Keeping one direction of a positive remainder for a particle on the 4-sphere

(a) A particle on the unit 4-sphere has H = −∇² + V with V = cos²θ + 4 cos³θ (ħ²/2m = 1), where θ is the angle from a pole. E₀ is its lowest energy. Compare V with a solvable potential, then improve that bound by the Cauchy–Schwarz inequality.
(b) As in (a), with V = 4 cos²θ + 4 cos³θ.

Bounds are rounded outwards (lower ones down, upper ones up). Percentages come from the rounded numbers as printed.

(a) The ground state has no node, so work among functions of θ alone. Here ∇²ψ = ψ″ + 3ψ′ cot θ, with weight sin³θ. With c = cos θ ∈ [−1, 1], V = 4c³ + c².

Without V, H₀ has the levels n(n + 3), with φ = 1 at energy e₀ = 0 and a gap Δ = 4 above it. The remainder P = V + 3 is nonnegative,
  V + 3 = 4c³ + c² + 3 = (c + 1)[4(c − 3/8)² + 39/16] ≥ 0
and dropping it gives E₀ ≥ −3.

Keep instead P ≥ |Pφ⟩⟨Pφ|/⟨P⟩ and H₀ ≥ e₀ + Δ(1 − |φ⟩⟨φ|). Their sum exceeds e₀ by at least the lower eigenvalue δ of a 2 × 2 matrix on the span of φ and Pφ, with trace Δ + ⟨P²⟩/⟨P⟩ and determinant Δ⟨P⟩. Averaging over the normalized measure, ⟨cⁿ⁺²⟩/⟨cⁿ⟩ = (n + 1)/(n + 5) and odd moments vanish, so ⟨c²⟩ = 1/5, ⟨c⁴⟩ = 3/35 and ⟨c⁶⟩ = 1/21. Then
  ⟨P⟩ = ⟨4c³ + c² + 3⟩ = 1/5 + 3 = 16/5
  ⟨P²⟩ = ⟨16c⁶ + 8c⁵ + c⁴ + 24c³ + 6c² + 9⟩ = 16/21 + 3/35 + 6/5 + 9 = 232/21
  trace = 4 + (232/21)/(16/5) = 313/42 and determinant = 64/5
so E₀ ≥ −3 + δ = −3 + 313/84 − √((313/84)² − 64/5) > −0.316. From above, φ itself gives E₀ ≤ −3 + 16/5 = 1/5 = 0.2.

Take ψ = 1 − c/2, so that ψ′ = (1/2) sin θ. With the same moments,
  norm = ⟨c²/4 − c + 1⟩ = 1/20 + 1 = 21/20
  kinetic = ⟨−c²/4 + 1/4⟩ = −1/20 + 1/4 = 1/5
  potential = ⟨c⁵ − 15c⁴/4 + 3c³ + c²⟩ = −9/28 + 1/5 = −17/140
and E₀ ≤ (1/5 − 17/140)/(21/20) = 11/147 < 0.075.

So −0.316 ≤ E₀ ≤ 0.075, a gap of 13% of the zero-point energy (3.06). Numerically (uncertified) E₀ ≈ 0.0573. On the same scale the lower bounds −3.000 and −0.316 miss it by 100% and 12%, and the upper bounds 0.200 and 0.075 by 4.7% and 0.58%. The projection recovers 88% of what dropping P lost.

(b) With c = cos θ ∈ [−1, 1], V = 4c³ + 4c².

Without V, H₀ has the levels n(n + 3), with φ = 1 at energy e₀ = 0 and a gap Δ = 4 above it. The remainder P = V is nonnegative,
  V = 4c³ + 4c² = 4c²(c + 1) ≥ 0
and dropping it gives E₀ ≥ 0.

Averaging over the normalized measure, ⟨cⁿ⁺²⟩/⟨cⁿ⟩ = (n + 1)/(n + 5) and odd moments vanish, so ⟨c²⟩ = 1/5, ⟨c⁴⟩ = 3/35 and ⟨c⁶⟩ = 1/21. Then
  ⟨P⟩ = ⟨4c³ + 4c²⟩ = 4/5
  ⟨P²⟩ = ⟨16c⁶ + 32c⁵ + 16c⁴⟩ = 16/21 + 48/35 = 32/15
  trace = 4 + (32/15)/(4/5) = 20/3 and determinant = 16/5
so E₀ ≥ δ = 10/3 − √((10/3)² − 16/5) = 10/3 − 2√445/15 > 0.520. From above, φ itself gives E₀ ≤ 4/5 = 0.8.

Take ψ = 1 − c/4 − c²/4, so that ψ′ = (c/2 + 1/4) sin θ. With the same moments,
  norm = ⟨c⁴/16 + c³/8 − 7c²/16 − c/2 + 1⟩ = 3/560 − 7/80 + 1 = 257/280
  kinetic = ⟨−c⁴/4 − c³/4 + 3c²/16 + c/4 + 1/16⟩ = −3/140 + 3/80 + 1/16 = 11/140
  potential = ⟨c⁷/4 + 3c⁶/4 − 5c⁵/4 − 15c⁴/4 + 2c³ + 4c²⟩ = 1/28 − 9/28 + 4/5 = 18/35
and E₀ ≤ (11/140 + 18/35)/(257/280) = 166/257 < 0.646.

So 0.520 ≤ E₀ ≤ 0.646, a gap of 20% of the zero-point energy. Numerically (uncertified) E₀ ≈ 0.6410. On the same scale the lower bounds 0.000 and 0.520 miss it by 100% and 19%, and the upper bounds 0.800 and 0.646 by 25% and 0.78%. The projection recovers 81% of what dropping P lost.